Sum-rule bounds on the polarizability of H₂BNC

H₂BNC is planar (yz), with B–N–C in that order along the twofold axis z. It has B–H = 1.20 Å, B–N = 1.43 Å, N–C = 1.18 Å and ∠HBN = 119°. Ĥ is the Coulomb Hamiltonian of 8 electrons (12 more are frozen) in 8 orbitals: 1b₂² 1b₁² 7a₁² 2b₂² of Hartree–Fock (RHF) in aug-cc-pVDZ, and the 4 virtual combinations spanning their coupled response to an electric field along z. Its rounded integrals define a finite-basis problem, not the continuum one. Energies are in Eh, with totals counted from E(RHF) = −118.161 Eh. The Fock levels are 1b₂ −0.586 (34% on N), 1b₁ −0.534 (69% on N), 7a₁ −0.497 (92% on C), 2b₂ −0.466, v₁ 0.061 (65% on B), v₂ 0.160, v₃ 0.322 and v₄ 0.370. Percentages are uncertified weights of orbitals on sets of like atoms and, below, of vectors in excitations i → a of the RHF determinant (only the largest are listed).

ψ is the lowest of 492 ¹A₁ states (in C₂v). An excited state n, at ω above it, has strength s = |⟨n|Z|ψ⟩|², where Z sums the electrons' coordinates. Bound α_zz = 2Σs/ω in atomic units, from the sums m_k = Σsωᵏ, which are expectation values in ψ, and a sharp floor under ω. Bounds are rounded outwards. Widths are taken from the printed bounds; other table entries, intermediate steps and diagnostics use unrounded values.

Z takes ψ into 491 excited ¹A₁ states, as 39% 2b₂ → v₂, 27% 1b₁ → v₁ and 19% 7a₁ → v₃. The lowest (68% 1b₁ → v₁) has ω ≥ Δ = 0.316. Both ψ and Δ come from an untimed diagonalization, and are then verified. The sums are m₀ = 7.67868, m₁ = 3.43492, m₂ = 1.58188 and m₃ = 0.767049. Putting every ω at Δ gives Unsöld's α_zz ≤ 2m₀/Δ = 15.357/0.316 ≈ 48.6. The mean is a₁ = m₁/m₀ = 0.44733, so by convexity α_zz ≥ 15.357/0.44733 ≈ 34.3. With the variance b₁² = m₂/m₀ − a₁² ≈ 0.00590, the worst case is a 2×2 matrix with elements a₁, b₁ and a* that has one level at Δ. That needs a* = 0.316 + 0.00590/(0.44733 − 0.316) ≈ 0.361, so α_zz ≤ 15.357/(0.44733 − 0.00590/0.3610) ≈ 35.7. From m₃ the true element is a₂ ≈ 0.8635, and 15.357/(0.44733 − 0.00590/0.8635) ≈ 34.86 is a lower bound again. In general the sums through m_2k fix k Lanczos steps, and α_zz = 2m₀/(a₁ − b₁²/(a₂ − b₂²/…)). As the derivatives of 1/ω alternate in sign, this is too low when cut off after a_k (Gauss), and too high when closed by the a* that puts a pole at Δ (Radau):
k | a_k | b_k | a* | α_zz ≥ | ≤ | width/middle
1 | 0.4473 | 0.07684 | 0.3610 | 34.3 | 35.7 | 4.0%
2 | 0.8635 | 0.3689 | 0.5868 | 34.86 | 35.07 | 0.60%
3 | 1.253 | 0.5919 | 0.8421 | 34.941 | 34.990 | 0.14%
4 | 1.735 | 0.7601 | 0.9631 | 34.959 | 34.973 | 0.040%
5 | 1.914 | 0.9724 | 1.311 | 34.9644 | 34.9689 | 0.013%

The 5 steps take 1 ms. At k = 2, Gauss puts the rounded strengths 7.441 at 0.434 and 0.238 at 0.877, and Radau 0.822 at 0.316, 6.790 at 0.457 and 0.067 at 1.125. The uncertified spectrum's main lines are 6.03 at 0.424 (65% 2b₂ → v₂), 0.741 at 0.494 (73% 1b₂ → v₂) and 0.471 at 0.543 (85% 7a₁ → v₃). Radau's pole at Δ gives 15% of its bound, but the real level only 2.7% of α_zz. The upper side has 48% of the unrounded slack. The oscillator strengths sum to 2m₁ = 6.87, against 8 active electrons.

For comparison, coupled Hartree–Fock with all electrons and all of aug-cc-pVDZ gives α_zz = 41.3 (uncertified). At a frequency ν < 0.316, 2/ω becomes 1/(ω − ν) + 1/(ω + ν). At k = 5, the ν² coefficient of α_zz lies in [187.77, 188.35], and α_zz(ν) in:
ν | k = 1 | k = 2 | k = 5
0.095 | [35.9, 37.8] | [36.60, 36.93] | [36.748, 36.760]
0.19 | [41.8, 46.8] | [43.0, 44.3] | [43.450, 43.540]
0.28 | [56.4, 92.1] | [59.4, 72.1] | [61.2, 63.5]

Changing N–C from 1.18 Å, with new orbitals:
N–C | Δ | m₀ | a₁ | b₁ | α_zz at k = 1 | at k = 5
1.00 Å | 0.387 | 6.700 | 0.4901 | 0.0775 | [27.34, 28.12] | [27.7873, 27.7897]
1.40 Å | 0.268 | 9.174 | 0.4181 | 0.113 | [43.8, 48.1] | [46.3750, 46.3823]

So α_zz rises at each step from 1.00 Å to 1.40 Å.